The 5dδ level of OH⁸⁺ at R = 4 bohr

An electron in ℝ³ has H = −½Δ − 8/r_A − 1/r_B in atomic units, with A and B fixed 4 apart. In ξ = (r_A+r_B)/4 and η = (r_B−r_A)/4, 5dδ has axial angular momentum m = 2, 2 nodes in ξ and no node in η. We enclose the 5dδ eigenvalue E.

Bounds are rounded outwards (lower ones down, upper ones up). Gaps and percentages come from the printed numbers, unless stated otherwise.

At R = 0 the level is the 5d state of charge 9, at −81/50. At large R, 5dδ becomes A's n = 5 parabolic state with n₁ = 2, n₂ = 0, at −32/25.

With E = −(1/8)p², 2r_Ar_B(H−E) splits into
X = −∂(ξ²−1)∂ + 4/(ξ²−1) + p²(ξ²−1) − 36ξ on ξ > 1 and Y = −∂(1−η²)∂ + 4/(1−η²) + p²(1−η²) − 28η on |η| < 1.
Let α be X's third eigenvalue, and β Y's lowest. Both grow with p, and they cancel at the p of 5dδ. So any p and λ with α ≥ λ ≥ −β prove E ≥ −(1/8)p², and the reverse inequalities prove the reverse.

For a lower bound take p = 3.4 and λ = −0.85, and put ν = 36/2p = 90/17 and x = 6.8(ξ−1). Expand in Laguerre functions, f = x e^(−x/2) Σ cₖLₖ⁽²⁾(x), whose squared norms go as the binomials C(k+2,2). X is the diagonal 13.6(k+3/2) − ν(ν−1) − 36, plus D†D with D = x d/dx + x/2 − 73/17, minus 13.6/(x+13.6). D†D is a sum of squares that link neighbouring k. The last term is −1 plus more squares, since f²x/(x+13.6) is the minimum of (f−d)² + xd²/13.6 over a second series d with coefficients dₖ. Dropping the squares that reach k ≥ 4 can only lower X + 0.85. It leaves a diagonal tail ≥ 15.9 and this form, exact in the proof and rounded here:
−38.48c₀² − 74.65c₁² − 67.70c₂² + 23.16c₃² + (3.294c₀ + 3c₁)² + 3(2.294c₁ + 4c₂)² + 6(1.294c₂ + 5c₃)² + (c₀ − d₀)² + 3(c₁ − d₁)² + 6(c₂ − d₂)² + 10(c₃ − d₃)² + 0.2206(d₀ − d₁)² + 0.8824(d₁ − d₂)² + 2.206(d₂ − d₃)².
Gaussian elimination, here and below on the exact form, gives the pivots 1.22 (d₀), −27.5 (c₀), 4.06 (d₁), −45.6 (c₁), 8.91 (d₂), 8.36 (c₂), 11.4 (d₃), 2.26 (c₃). Each negative one counts an eigenvalue under λ, and with 2 negative pivots, α ≥ −0.85.

On series Σ (2l+1)uₗPₗ⁽²⁾(η) of associated Legendre functions, Y − 0.85 has the form Σ C(l+2,4)[(2l+1)(l²+l−28.85)uₗ² + 28(l+3)(uₗ−uₗ₊₁)² + 11.56(l+3)(l+4)(uₗ−uₗ₊₂)²/(2l+3)]. Dropping the squares that reach l ≥ 8 leaves a tail ≥ 43.15 and this symmetric 6×6 band matrix:
l | diagonal | to l+1 | to l+2 | pivot
2 | 75.29 | −140 | −49.54 | 75.3
3 | 660.0 | −840 | −269.7 | 400
4 | 3518 | −2940 | −882.8 | 1311
5 | 13733 | −7840 | −2241 | 3835
6 | 38329 | −17640 | – | 10375
7 | 71194 | – | – | 16088
With no negative pivot, β ≥ 0.85 and E ≥ −(1/8)(3.4)² ≥ −1.445.

For an upper bound keep every square, but set the coefficients with k ≥ 4 or l ≥ 8 to zero, which can only raise α and β. At p = 3.38, λ = −1.1 and ν = 900/169, X + 1.1 gives
−38.65c₀² − 75.40c₁² − 69.69c₂² + 19.05c₃² + (3.325c₀ + 3c₁)² + 3(2.325c₁ + 4c₂)² + 6(1.325c₂ + 5c₃)² + 10(0.3254c₃)² + (c₀ − d₀)² + 3(c₁ − d₁)² + 6(c₂ − d₂)² + 10(c₃ − d₃)² + 0.2219(d₀ − d₁)² + 0.8876(d₁ − d₂)² + 2.219(d₂ − d₃)² + 4.438d₃²,
with pivots 1.22 (d₀), −27.4 (c₀), 4.07 (d₁), −45.9 (c₁), 8.92 (d₂), 7.23 (c₂), 15.8 (d₃), −38.7 (c₃), so α < −1.1. Y − 1.1 gives Σ C(l+2,4)[(2l+1)(l²+l−29.1)uₗ² + 28(l+3)(uₗ−uₗ₊₁)² + 11.4244(l+3)(l+4)(uₗ−uₗ₊₂)²/(2l+3)], which is about −81565 at (u₂, u₃, u₄, u₅, u₆, u₇) = (200, 95, 36, 12, 3, 1). So β < 1.1 and E < −1.428.

Keeping N Laguerre and L Legendre terms, and tuning p, gives these bounds on E. The spreads are the distances between the two bounds on α, and on β, at the true p.
N | L | α spread | β spread | lower | upper | gap/(−E) | time
0 | 0 | – | – | −3.02 | none | – | 5 ms
4 | 2 | 0.007 | 24 | −2.22 | −1.27 | 66% | 8 ms
4 | 4 | 0.007 | 6 | −1.64 | −1.42 | 15% | 9 ms
4 | 6 | 0.007 | 0.1 | −1.4429 | −1.4384 | 0.31% | 6 ms
4 | 8 | 0.007 | 0.0008 | −1.43898 | −1.43873 | 0.017% | 6 ms
5 | 10 | 5×10⁻⁵ | 2×10⁻⁶ | −1.4388468 | −1.4388452 | 0.00011% | 8 ms
6 | 10 | 1×10⁻⁶ | 2×10⁻⁶ | −1.438846000 | −1.438845903 | 6.7×10⁻⁶% | 7 ms
The first row, with no squares, solves 14p + 18/p − 324/p² = 59. With long cuts but one whole group of squares omitted, the bound is −1.88 without 28(1−η) (31% too low), −1.77 without D†D (23% too low), −1.69 without p²(1−η²) (17% too low) and −1.4475 without the differences of the dₖ (0.60% too low).

Uncertified, the eigenfunctions of X and Y for 5dδ have ⟨ξ⟩ = 1.967, ⟨ξ²⟩ = 4.514, ⟨η⟩ = 0.672 and ⟨η²⟩ = 0.486. So ⟨1/r_A⟩ = (1/2)(1.967 + 0.672)/(4.514 − 0.486) = 0.328, ⟨1/r_B⟩ = (1/2)(1.967 − 0.672)/(4.514 − 0.486) = 0.161. Their unrounded values give ⟨−½Δ⟩ = 1.34 and, by the virial theorem, dE/dR = 0.024.

Changing the number of η nodes from 0, cuts that reach a gap of 0.01% before rounding give:
level | ξ, η nodes | p | N | L | E
5dδ | 2, 0 | 3.4 | 5 | 8 | [−1.4389, −1.4388]
6fδ | 2, 1 | 2.9 | 5 | 9 | [−1.0468, −1.0467]
7gδ | 2, 2 | 2.5 | 6 | 9 | [−0.80651, −0.80647]
8hδ | 2, 3 | 2.3 | 7 | 10 | [−0.63784, −0.63783]
9iδ | 2, 4 | 2.0 | 8 | 10 | [−0.50770, −0.50767]